Masses 1 and 2 with charges 1 and 3 in a 3D trap, at coupling 0.2

In the 3D continuum (ħ = 1), with no exchange symmetry imposed,
H = p₁²/2 + p₂²/4 + r₁²/2 + 3r₂²/2 + 0.6/r₁₂.
Bound the lowest energy E.

Final and intermediate bounds are rounded outwards (lower ones down, upper ones up), with their coefficients rounded in the safe direction. Gaps come from the printed bounds.

1. No repulsion. Dropping the positive repulsion leaves independent oscillators, so E ≥ (3/2)(1 + √6/2) ≥ 3.3371.

2. Tangents. By convexity in r², g/r ≥ 3g/(2d) − gr²/(2d³):
d = 1.5: 0.6/r₁₂ ≥ 0.6 − 0.178r₁₂²/2
The potential is then at least 0.6 + Σ Kᵢⱼrᵢ·rⱼ/2, with K = [0.822, 0.178; 0.178, 2.822].

3. A sum of squares. For symmetric B and the mass matrix M, Σ ‖(∇ⱼ + (Br)ⱼ)ψ‖²/(2mⱼ) ≥ 0 says that the kinetic energy plus r·BM⁻¹Br/2 is at least (3/2)Σ Bᵢᵢ/mᵢ. B = [0.89, 0.09; 0.09, 2.36] leaves
K − BM⁻¹B = [0.02585, −0.0083; −0.0083, 0.0291],
which is diagonally dominant, hence nonnegative. Dropping it, E ≥ 0.6 + (3/2)(0.89 + 2.36/2) = 3.705.

4. A Gaussian trial state. In exp(−r·Cr/20), ⟨pᵢ²⟩ = 0.15Cᵢᵢ, and each Cartesian component has the covariance 5C⁻¹. A component of rᵢⱼ has the variance σ² = 5(C⁻¹ᵢᵢ + C⁻¹ⱼⱼ − 2C⁻¹ᵢⱼ), and ⟨1/rᵢⱼ⟩ = √(2/π)/σ. Take C = [9, 1; 1, 24], whose leading minors are 9, 215, with C⁻¹ = [24, −1; −1, 9]/215.
Kinetic energy: 0.075(9 + 24/2) = 1.575
Trap: (15/2)(24 + 3·9)/215 ≤ 1.77907
Repulsion: √(86/π)·(0.6/√35) ≤ 0.53063
So E ≤ 1.575 + 1.77907 + 0.53063 = 3.8847.

Result: 3.705 ≤ E ≤ 3.8847. The gap is 32.8% of the trial energy's rise above step 1, 0.5476.

Second case. With no exchange symmetry imposed,
H = p₁²/2 + p₂²/4 + r₁²/2 + 3r₂²/2 + 1.5/r₁₂.

1. No repulsion. Dropping the positive repulsion leaves independent oscillators, so E ≥ (3/2)(1 + √6/2) ≥ 3.337.

2. Tangents. By convexity in r², g/r ≥ 3g/(2d) − gr²/(2d³):
d = 1.7: 1.5/r₁₂ ≥ 1.3235 − 0.306r₁₂²/2
The potential is then at least 1.3235 + Σ Kᵢⱼrᵢ·rⱼ/2, with K = [0.694, 0.306; 0.306, 2.694].

3. A sum of squares. B = [0.81, 0.16; 0.16, 2.3] leaves
K − BM⁻¹B = [0.0251, −0.0076; −0.0076, 0.0234],
which is diagonally dominant, hence nonnegative. Dropping it, E ≥ 1.3235 + (3/2)(0.81 + 2.3/2) ≥ 4.263.

4. A Gaussian trial state. Take C = [8, 2; 2, 23], whose leading minors are 8, 180, with C⁻¹ = [23, −2; −2, 8]/180.
Kinetic energy: 0.075(8 + 23/2) = 1.4625
Trap: (15/2)(23 + 3·8)/180 ≤ 1.9584
Repulsion: √(72/π)·(1.5/√35) ≤ 1.2139
So E ≤ 1.4625 + 1.9584 + 1.2139 ≤ 4.635.

Result: 4.263 ≤ E ≤ 4.635. The gap is 28.7% of the trial energy's rise above step 1, 1.298.

Third case. With no exchange symmetry imposed,
H = p₁²/2 + p₂²/4 + r₁²/2 + 3r₂²/2 + 3/r₁₂.

1. No repulsion. As in the last case.

2. Tangents. By convexity in r², g/r ≥ 3g/(2d) − gr²/(2d³):
d = 1.9: 3/r₁₂ ≥ 2.3684 − 0.438r₁₂²/2
The potential is then at least 2.3684 + Σ Kᵢⱼrᵢ·rⱼ/2, with K = [0.562, 0.438; 0.438, 2.562].

3. A sum of squares. B = [0.72, 0.24; 0.24, 2.23] leaves
K − BM⁻¹B = [0.0148, −0.0024; −0.0024, 0.01795],
which is diagonally dominant, hence nonnegative. Dropping it, E ≥ 2.3684 + (3/2)(0.72 + 2.23/2) ≥ 5.120.

4. A Gaussian trial state. Take C = [6, 3; 3, 22], whose leading minors are 6, 123, with C⁻¹ = [22, −3; −3, 6]/123.
Kinetic energy: 0.075(6 + 22/2) = 1.275
Trap: (15/2)(22 + 3·6)/123 ≤ 2.4391
Repulsion: √(49.2/π)·(3/√34) ≤ 2.0361
So E ≤ 1.275 + 2.4391 + 2.0361 ≤ 5.751.

Result: 5.120 ≤ E ≤ 5.751. The gap is 26.1% of the trial energy's rise above step 1, 2.414.